Stability against breakup of ⁷Li p̄ p̄ K⁻

Four point charges move in continuous three-dimensional space, with H = Σ pᵢ²/2mᵢ + Σᵢ<ⱼ qᵢqⱼ/rᵢⱼ and ħ = 1. Particles 1 to 4 are ⁷Li, p̄, p̄, K⁻, with charges +3, −1, −1, −1 and masses 61.84, 8.88, 8.88, 4.672 in muon masses, so that energies are in muonic hartree. Only Coulomb forces act, and nothing decays. E is the bottom of the spectrum, at zero total momentum, with identical particles symmetric in space. Labels such as 12 name groups of particles. Is there a bound state, and by how much?

All bounds are rounded outwards (lower ones down, upper ones up). Percentages come from the printed numbers and, except the first trial function's, are rounded down.

By the HVZ theorem the continuum starts at the lowest breakup into two fragments. A trial energy proves binding only against lower bounds on those. A fragment with no attraction counts as 0, and a pair with attraction −g/r and ν = 1/mᵢ + 1/mⱼ has −g²/(2ν). Triples are bounded below by a verified local energy (Barta) or by their pairs. Upper bounds come from Gaussians or from their own breakups. Rounded outwards:
12 (⁷Li p̄), 13: g = 3, ν = 1/61.84 + 1/8.88, energy [−34.943, −34.942]
14 (⁷Li K⁻): g = 3, ν = 1/61.84 + 1/4.672, energy [−19.548, −19.547]
123 (⁷Li p̄ p̄): [−56.491, −56.400], at least 61% below its pair 12
124 (⁷Li p̄ K⁻), 134: [−45.246, −45.159], at least 29% below its pair 12

The breakups, up to symmetry, are:
fragments | their charges | energy
123 + 4 | +1, −1 | [−56.491, −56.400]
124 + 3 | +1, −1 | [−45.246, −45.159]
12 + 34 | +2, −2 | [−34.943, −34.942]
14 + 23 | +2, −2 | [−19.548, −19.547]
234 + 1 | −3, +3 | 0
The lowest is 123 + 4. If the lowest breakup has oppositely charged fragments, their 1/r tail binds them. Here every breakup is of that type. So the system is bound whatever a trial function gives.

A first trial function is exp(−Σ aᵢⱼrᵢⱼ²), with a₁₂ = a₁₃ = 120, a₁₄ = 7.3 and the rest zero. Its kinetic energy is (3/2)Σaν ≈ (3/2)(2 × 120 × 0.1288 + 7.3 × 0.2302) ≈ 48.9. Each ⟨1/r⟩ is √(8/(πΩ)), where Ω is the pair's resistance in a network of conductances aᵢⱼ: Ω₁₂ = Ω₁₃ = 0.008333, Ω₁₄ = 0.1370, Ω₂₃ = 0.01667, Ω₂₄ = Ω₃₄ = 0.1453. The potential energy is −6 × 17.48 − 3 × 4.311 + 12.36 + 2 × 4.186 ≈ −97.1. The total, about −48.2, is 15% short of −56.491.

Sums of such Gaussians, symmetrized and with every aᵢⱼ locally optimized as a random search adds terms, under a growing cap on their widths, give in ball arithmetic the upper bounds U. Margins are relative, and rounded down.
Gaussians | U | margin below −56.491 | below −56.400 (no proof) | seconds
1 | −52.4 | −7.25% | −7.10% | 0.03
3 | −57.8 | 2.31% | 2.48% | 0.1
8 | −59.2 | 4.79% | 4.96% | 0.4
20 | −59.629 | 5.55% | 5.72% | 1.2
60 | −59.703 | 5.68% | 5.85% | 3.2
200 | −59.707 | 5.69% | 5.86% | 15

U first passes −56.491 with three Gaussians. The system is bound, by at least 3.21. A separate splitting of H into triples gives E ≥ −60.26, so the binding energy is at most 3.86.

In the last trial state (⟨1/r⟩ is rounded so as to raise the energy, and ⟨r⟩ is uncertified):
pairs | qᵢqⱼ | ⟨1/r⟩ | ⟨r⟩ | ⟨r⟩ of the pair alone
12, 13 | −3 | 20.350 | 0.0767 | 0.0644
14 | −3 | 6.9758 | 0.235 | 0.115
23 | +1 | 12.006 | 0.113 | –
24, 34 | +1 | 5.8061 | 0.253 | –